Quantum energy of scalar vibrations on a two-dimensional net with coordination 3, 5 and 6 at T = 1/4

The infinite net has sites A to E in each cell (r₁,r₂). The bonds are A–B, A–D, A–D(0,−1), B–D, B–D(0,−1), B–E, B–E(0,−1), C–D(−1,0), C–E, C–E(0,−1), D–E and their translates, where a bare letter means cell 0. Each site has one displacement u, with mass 1. Bonds have energy ½κ(u − u′)², with κ = 1 on every bond. With ħ and Boltzmann's constant 1, bound W, the excess of the quantum over the classical mean energy per mode.

Bounds are rounded outwards (lower ones down, upper ones up), and the gaps between them come from the printed numbers.

W is the mean of g = T(y coth y − 1), y = 2√x, over the eigenvalues x = ω² of D, the matrix of force constants. As a sum of 2Tx/(x + ν²) over Matsubara frequencies ν, g(x) has derivatives of alternating sign. The absolute entries of D map the site weights (2, 4, 2, 5, 4) to (20, 40, 19, 48, 37), at most 10 times as much, so x ≤ 10.

Summing the squares in a row of Dᵏ gives the diagonal of D²ᵏ.
At A, D²: 3² + 3×1² = 12; D⁴: 12² + 2×8² + 6² + 2×2² + 6×1² = 322; D⁶: 2×59² + 58² + 30² + 2×23² + 2×11² + 4×10² + 4² + 5×2² + 4×1² = 12966.
At B, D²: 5² + 5×1² = 30; D⁴: 30² + 4×9² + 6² + 3×2² + 6×1² = 1278.
At C, D²: 3² + 3×1² = 12; D⁴: 12² + 9² + 2×8² + 2² + 11×1² = 368; D⁶: 71² + 61² + 2×57² + 24² + 5×12² + 6×11² + 4² + 2×3² + 4×2² + 8×1² = 17340.
At D, D²: 6² + 6×1² = 42; D⁴: 42² + 4×9² + 2×8² + 2×2² + 6×1² = 2230.
At E, D²: 5² + 5×1² = 30; D⁴: 30² + 3×9² + 2×8² + 4×2² + 5×1² = 1292.

For k = 0, 1, …, the moments mₖ = ⟨xᵏ⟩ begin 1, 22/5, 126/5, 808/5, 1098, 38552/5, 55278, 401964. The means of (10 − x)xᵏ begin 28/5, 94/5, 452/5, 518, 16348/5, 21826.

A Gauss, Radau or Lobatto rule replaces the spectrum by a few weighted nodes with the same moments up to order K, fixing none, one or both ends of x's range as nodes. The others are the roots of a polynomial that is orthogonal under the weight which vanishes at those ends. The rule integrates a Hermite interpolant of g, whose remainder has one sign, so rules with a node at 0 give lower bounds and the others upper bounds.
K = 1: Lobatto gives (14/25) g(0) + (11/25) g(10), so W ≥ 0.585.
   Gauss gives g(22/5), so W ≤ 0.800.
K = 2: Radau gives (73/315) g(0) + (242/315) g(63/11), so W ≥ 0.727.
   Radau gives (392/465) g(47/14) + (73/465) g(10) ≈ 0.563 + 0.209, so W ≤ 0.772.
K = 3: Lobatto gives (191/1130) g(0) + 0.7531 g(226/47) + (19/244) g(10) ≈ 0 + 0.6377 + 0.1037, so W ≥ 0.741.
   Gauss, from the roots of 73x² − 634x + 950, gives 0.4881 g(1.925) + 0.5119 g(6.760) ≈ 0.219 + 0.538, so W ≤ 0.757.
K = 4: Radau, from the roots of 475x² − 4743x + 9719, gives 0.08435 g(0) + 0.49840 g(2.8795) + 0.4172 g(7.106) ≈ 0 + 0.2992 + 0.4518, so W ≥ 0.7510.
   Radau, from the roots of 955x² − 7508x + 9789, gives 0.41970 g(1.6502) + 0.553167 g(6.2116) + 0.0271376 g(10) ≈ 0.16783 + 0.55110 + 0.03612, so W ≤ 0.7551.
K = 5: Lobatto, from the roots of 9789x² − 91508x + 170299, gives 0.06944 g(0) + 0.46152 g(2.5646) + 0.4583 g(6.783) + 0.01077 g(10) ≈ 0 + 0.25539 + 0.48226 + 0.01434, so W ≥ 0.7519.
   Gauss, from the roots of 4099x³ − 50618x² + 168013x − 126082, gives 0.250379 g(1.05974) + 0.40350 g(3.9606) + 0.34612 g(7.3286) ≈ 0.07055 + 0.30091 + 0.38199, so W ≤ 0.7535.
K = 6: Radau, from the roots of 63041x³ − 895212x² + 3749525x − 4327452, gives 0.04655 g(0) + 0.336737 g(1.90260) + 0.320817 g(4.83373) + 0.295892 g(7.46415) ≈ 0 + 0.149927 + 0.272573 + 0.330239, so W ≥ 0.75273.
   Radau, from the roots of 147812x³ − 1707969x² + 5136120x − 3343799, gives 0.20779 g(0.89876) + 0.401492 g(3.53406) + 0.386694 g(7.12219) + 0.0040239 g(10) ≈ 0.051092 + 0.277421 + 0.419344 + 0.005356, so W ≤ 0.75322.

Gaps are relative to the last row's midpoint, W ≈ 0.753, and some odd K are skipped.
K | W ≥ | W ≤ | gap/W
6 | 0.75273 | 0.75322 | 0.065%
7 | 0.75283 | 0.75301 | 0.024%
8 | 0.752914 | 0.752975 | 0.0081%
10 | 0.7529439 | 0.7529501 | 0.00082%
12 | 0.75294592 | 0.75294672 | 0.00011%
13 | 0.75294608 | 0.75294637 | 3.9×10⁻⁵%
These rules and 20 exact moments took 0.1 s. The Wigner–Kirkwood series begins 22/15 − 56/25 + 25856/4725 − 7808/525 ≈ −10.17, with growing terms. Over a range of T, K = 8 gives:
T | W ≥ | W ≤
1 | 0.336239 | 0.336240
1/2 | 0.556044 | 0.556045
1/4 | 0.752914 | 0.752975
1/8 | 0.8711 | 0.8723
1/16 | 0.9316 | 0.9345

Taking diagonal elements on E alone, with moments 1, 5, 30, 193, 1292, 8877, …, bounds its kinetic energy per coordinate: 0.54014124 ≤ ⟨p²/2m⟩ ≤ 0.54014135, where classically it is 1/8.